Is there a complete gap above band 2 of a hexagonal lattice with plane group p6?

An atom in the infinite continuum has H = −∇² + V with

V = 0.5 [cos x + cos y + cos(x − y)] − 0.2 [cos(2x − y) + cos(x − 2y) + cos(x + y)] + 0.3 [cos(3x − 2y) + cos(2x + y) + cos(x − 3y)].

The coordinates are the phases bᵢ·r of the cell's reciprocal basis, so ∇² = ∂x² + ∂x∂y + ∂y², with energies in units of ħ²b₁²/2m. Reciprocal vectors G = (h, j) have integer entries, and |G|² = h² + hj + j². Bound Δ = min E₃(k) − max E₂(k), over the whole Brillouin zone of the primitive cell.

Bounds are rounded outwards (lower ones down, upper ones up), and squared distances are rounded up. Percentages and bounds on Δ come from the printed numbers, unless marked “before rounding” or “by slope”.

Term by term V ≥ −(0.5×3 + 0.2×3 + 0.3×3) = −3, and subdividing the cell proves V ≥ v = −1.81. Treated as separate oscillators (uncertified), the wells give Δ ≈ 2.4.

well at (in units of π) | per primitive cell | V | curvatures κ | quanta √(2κ) | lowest level
(2/3, 4/3) | 2 | −1.80 | 2.85, 2.85 | 2.39, 2.39 | 0.59

Symmetry and time reversal leave 1/6 of the zone, a triangle with corners Γ = (0, 0), K′ = (2/3, −1/3) and K = (1/3, 1/3), where |k|² ≤ 1/3. Plane waves up to a cutoff give upper bounds. On the rest H(k) ≥ d(G) = (|G| − |k|max)² − 1.81. If every d exceeds 0.9, subtracting Σ V|G⟩⟨G|V/(d − 0.9) over them (Schur) gives a lower matrix, whose levels below 0.9 are lower bounds at every k. Where a coarse search puts the edges, the two matrices give:

G² up to | waves | least d | E₂ at Γ | E₃ at K′
3 | 13 | (√4 − 0.577)² − 1.81 ≈ 0.2 | ≤ 0.293, no lower bound | ≤ 0.603, no lower bound
4 | 19 | (√7 − 0.577)² − 1.81 ≈ 2.5 | [0.108, 0.200] | [0.525, 0.593]
13 | 55 | (√16 − 0.577)² − 1.81 ≈ 9.9 | [0.17499, 0.17525] | [0.56988, 0.57050]
27 | 97 | (√28 − 0.577)² − 1.81 ≈ 20.4 | [0.175087, 0.175092] | [0.570018, 0.570025]

With 97 waves, the symmetry points and corners show that Δ ≤ 0.571 − 0.175 = 0.396:

k | levels for V = 0 | lower bands, roughly | E₂ | E₃
Γ | 0, 1 (×6) | −0.34 | [0.175, 0.176] | [0.750, 0.751]
M = (1/2, 0) | 1/4 (×2), 3/4 (×2) | −0.22 | [−0.077, −0.076] | [0.671, 0.672]
K′ | 1/3 (×3) | −0.15 | [−0.152, −0.151] | [0.570, 0.571]

In between, use that H(k) − |k|² is affine in k. Cut the domain into six cells and freeze the two lowest states of each centre. Their top Ritz value is at least E₂ and convex in k, so the corners prove E₂ ≤ 0.189:

corners | top Ritz value there
Γ, (1/12, −1/24), (1/12, 1/12) | 0.189, 0.171, 0.151
(1/12, −1/24), (1/6, −1/12), (1/12, 1/12) | 0.170, 0.141, 0.152
(1/12, 1/12), (1/6, −1/12), (1/6, 1/6) | 0.135, 0.174, 0.059
(1/6, −1/12), (1/3, −1/6), (1/6, 1/6) | 0.150, 0.064, 0.101
(1/6, 1/6), (1/3, −1/6), K | 0.045, 0.158, −0.079
(1/3, −1/6), K′, K | 0.078, −0.043, 0.070

For E₃, cut the domain afresh, and in each cell add to the lower matrix a large multiple of the projector on the centre's two lowest states. That has rank two, so the least eigenvalue μ is still at most E₃. For any point c, μ − |k − c|² is concave in k, so its least value at the corners bounds the whole cell. With rounded entries this gives E₃ ≥ 0.532:

corners | μ there | c | squared distance to c | least difference
Γ, (1/3, −1/6), (1/6, 1/6) | 0.681, 0.640, 0.641 | (0.25, 0) | 0.063, 0.021, 0.021 | 0.618
(1/6, 1/6), (1/3, −1/6), (1/3, 1/12) | 0.633, 0.609, 0.653 | (0.27, −0.05) | 0.036, 0.011, 0.031 | 0.597
(1/6, 1/6), (1/3, 1/12), K | 0.658, 0.640, 0.544 | K | 0.084, 0.063, 0 | 0.544
(1/3, −1/6), (1/2, 0), (1/3, 1/12) | 0.620, 0.670, 0.640 | (0.33, −0.08) | 0.008, 0.049, 0.028 | 0.612
(1/3, −1/6), K′, (1/2, 0) | 0.648, 0.540, 0.632 | K′ | 0.084, 0, 0.084 | 0.540
(1/3, 1/12), (1/2, 0), K | 0.652, 0.644, 0.532 | K | 0.063, 0.084, 0 | 0.532

Conversely, E₂ ≥ 0.175087 at Γ and E₃ ≤ 0.570025 at K, so Δ ≤ 0.394938. The slack is the distance to that, as a share of its size. Now bisect the worst cell repeatedly, each half keeping its parent's bound if that is better. Here the corner values and distances aren't rounded. For comparison, the last column uses only that √(E + 1.81) has slope at most 1 in k, with at least as many cells.

cells | max E₂ ≤ | min E₃ ≥ | Δ ≥ | slack | time | Δ ≥, by slope
1 + 1 | 0.354 | 0.382 | 0.028 | 93% | 11 ms | −1.260
6 + 6 | 0.189 | 0.532 | 0.343 | 13% | 82 ms | −0.503
24 + 24 | 0.17510 | 0.56947 | 0.39437 | 0.14% | 0.3 s | −0.023
24 + 100 | 0.175094 | 0.570018 | 0.394924 | 0.0035% | 1.2 s | 0.257

So 0.394924 ≤ Δ ≤ 0.394938, and the gap is complete. Before rounding, the cutoff's uncertainty in the two levels behind the upper bound makes up 88% of this interval. Discarding the cells whose bounds rule them out puts the maximum within 0.0046 of Γ and the minimum within 0.0046 of K, up to symmetry, so the gap is indirect. The oscillator estimate is about 6.1 times the gap.

The same proof at other depths gives:

V scaled by | max E₂ | min E₃ | Δ
0.25 | [0.816, 0.817] | [0.444, 0.445] | [−0.373, −0.371]
0.5 | [0.615, 0.616] | [0.524, 0.526] | [−0.092, −0.089]
0.75 | [0.401, 0.402] | [0.567, 0.568] | [0.165, 0.167]
1 | [0.175087, 0.175094] | [0.570018, 0.570025] | [0.394924, 0.394938]

The gap opens between 0.5 and 0.75 times this depth.